Replacing the long-range repulsion in a 12-dot piece of the triangular lattice by a short-range lower bound

The dots, with one orbital each, lie on a triangular grid:

               1   2
 3   4   5   6   7
   8       9
        10  11
          12

The 17 nearest-neighbour bonds are 1–2, 3–4–5–6–7, 9–10–11–12, 1–6, 1–7, 2–7, 3–8, 4–8, 5–9, 6–9, 9–11 and 10–12. The Hamiltonian is H = −t Σ hᵢⱼ + U Σ nᵢ↑nᵢ↓ + Σ Vᵢⱼnᵢnⱼ, where hᵢⱼ = Σσ (c†ᵢσ cⱼσ + h.c.) hops along a bond. Here t = 1 and U = 20, so energies are in units of t. The last sum has each pair of dots once. At r spacings apart, Vᵢⱼ is 4/r rounded to 0.01.

E₀ is the lowest energy of this finite extended Hubbard model with three electrons. How much of the repulsion can a short-range model keep, while staying below it as an operator?

Bounds are rounded outwards (lower ones down, upper ones up), and the uniform repulsion W is rounded down. Errors come from the printed numbers.

Up to one-body terms the repulsion is ½Σᵢⱼ Vᵢⱼnᵢnⱼ, with Vᵢᵢ = U. Some of its rows are:
dot 1: 20.00, 4.00, 1.11, 1.51, 2.31, 4.00, 4.00, 1.15, 2.00, 1.33, 1.51, 1.11
dot 2: 4.00, 20.00, 0.87, 1.11, 1.51, 2.31, 4.00, 0.92, 1.51, 1.11, 1.33, 1.00
dot 3: 1.11, 0.87, 20.00, 4.00, 2.00, 1.33, 1.00, 4.00, 1.51, 1.51, 1.15, 1.11
dot 4: 1.51, 1.11, 4.00, 20.00, 4.00, 2.00, 1.33, 4.00, 2.31, 2.00, 1.51, 1.33
dot 5: 2.31, 1.51, 2.00, 4.00, 20.00, 4.00, 2.00, 2.31, 4.00, 2.31, 2.00, 1.51
dot 6: 4.00, 2.31, 1.33, 2.00, 4.00, 20.00, 4.00, 1.51, 4.00, 2.00, 2.31, 1.51

Put xᵢ = nᵢ − ρᵢ, with ρ = (0.3, 0.29, 0.41, 0.29, 0.05, 0.13, 0.28, 0.27, 0.13, 0.26, 0.3, 0.29) rounded from the density of H's numerical ground state, so that Σxᵢ = 0; all eigenvalues below are on such neutral vectors. If V − W is positive semidefinite on them, dropping ½x·(V − W)x can only lower the energy. This is Onsager's argument, and it leaves the repulsion W and a one-body potential. The simpler model's ground state, tried in the full H, also gives an upper bound. A uniform on-site W can be as large as V's least eigenvalue, 14.552, whose charge pattern is (0.29, −0.25, 0.03, −0.11, 0.11, −0.60, 0.27, 0.03, 0.49, −0.26, −0.21, 0.20). With W = 14.55, the dropped term's mean in H's numerical ground state is spread over V's eigenvectors as follows.

eigenvalue v | ⟨x²⟩ along it | ½(v − 14.55)⟨x²⟩
14.552 | 0.1898 | 0.0002
14.660 | 0.1716 | 0.009
15.416 | 0.2644 | 0.114
15.677 | 0.3066 | 0.173
15.933 | 0.3012 | 0.208
16.195 | 0.2854 | 0.235
16.602 | 0.2503 | 0.257
16.800 | 0.2190 | 0.246
20.224 | 0.1259 | 0.357
23.904 | 0.0171 | 0.080
25.514 | 0.0145 | 0.079

A small semidefinite program then chooses, for each of three ranges, a W that is positive semidefinite on neutral vectors and makes that mean nearly least, and V − W ⪰ 0 is checked exactly after rounding. The longest-ranged W is not shown. The table has each entry where some W isn't 0.

dot or pair | V | W on-site | W up to one bond
1 | 20.00 | 15.86 | 17.83
2 | 20.00 | 14.98 | 18.22
3 | 20.00 | 15.76 | 18.58
4 | 20.00 | 15.34 | 17.84
5 | 20.00 | 13.23 | 15.77
6 | 20.00 | 12.93 | 16.28
7 | 20.00 | 15.75 | 17.42
8 | 20.00 | 15.78 | 17.51
9 | 20.00 | 13.17 | 15.81
10 | 20.00 | 15.33 | 17.06
11 | 20.00 | 15.62 | 17.45
12 | 20.00 | 15.14 | 18.17
1–2 | 4.00 | 0 | 2.16
1–6 | 4.00 | 0 | 1.33
1–7 | 4.00 | 0 | 1.85
2–7 | 4.00 | 0 | 2.02
3–4 | 4.00 | 0 | 2.38
3–8 | 4.00 | 0 | 2.27
4–5 | 4.00 | 0 | 1.21
4–8 | 4.00 | 0 | 1.96
5–6 | 4.00 | 0 | 0.98
5–9 | 4.00 | 0 | 0.75
6–7 | 4.00 | 0 | 1.08
6–9 | 4.00 | 0 | 0.92
9–10 | 4.00 | 0 | 0.98
9–11 | 4.00 | 0 | 0.98
10–11 | 4.00 | 0 | 1.68
10–12 | 4.00 | 0 | 1.89
11–12 | 4.00 | 0 | 2.03

Each interacting model's energy is certified by Cholesky factorization in every spin sector, in about 0.05 s. The best determinant found, with Sᶻ = 3/2, gives −2.9693, which is 0.0302 above the last row's upper bound. Errors are measured from that bound, as shares of this correlation energy.

W | largest eigenvalue of V − W | dropped term's mean in H's state | Σ⟨nᵢ↑nᵢ↓⟩ in the simpler model | E₀ ≥ | E₀ ≤ | lower bound's error
none (Hartree) | 25.51 | 17.370 | 0.47 | −25.5107 | 10.1639 | 74540%
uniform on-site | 10.96 | 1.758 | 0.005 | −4.9687 | −2.5433 | 6521%
on-site | 10.22 | 1.060 | 0.01 | −4.6762 | −1.4136 | 5552%
up to one bond | 3.78 | 0.328 | 0.001 | −3.3519 | −2.9686 | 1167%
up to two bonds | 2.46 | 0.202 | 0.0005 | −3.2046 | −2.9963 | 679%
all of V | 0.00 | 0.000 | 0.0005 | −2.9996 | −2.9995 | –

A lower bound loses the dropped mean plus whatever the simpler model gains by relaxing: in the row “on-site”, 1.060 + 0.6167 = 1.6767. Cutting V off in the fluctuations x, while keeping the one-body potential, isn't safe. Taking U alone or U and the bonds' Vᵢⱼ as W leaves least eigenvalues of −5.45 and −6.01 in V − W, and gives energies of about 1.018 and −2.799, both above E₀.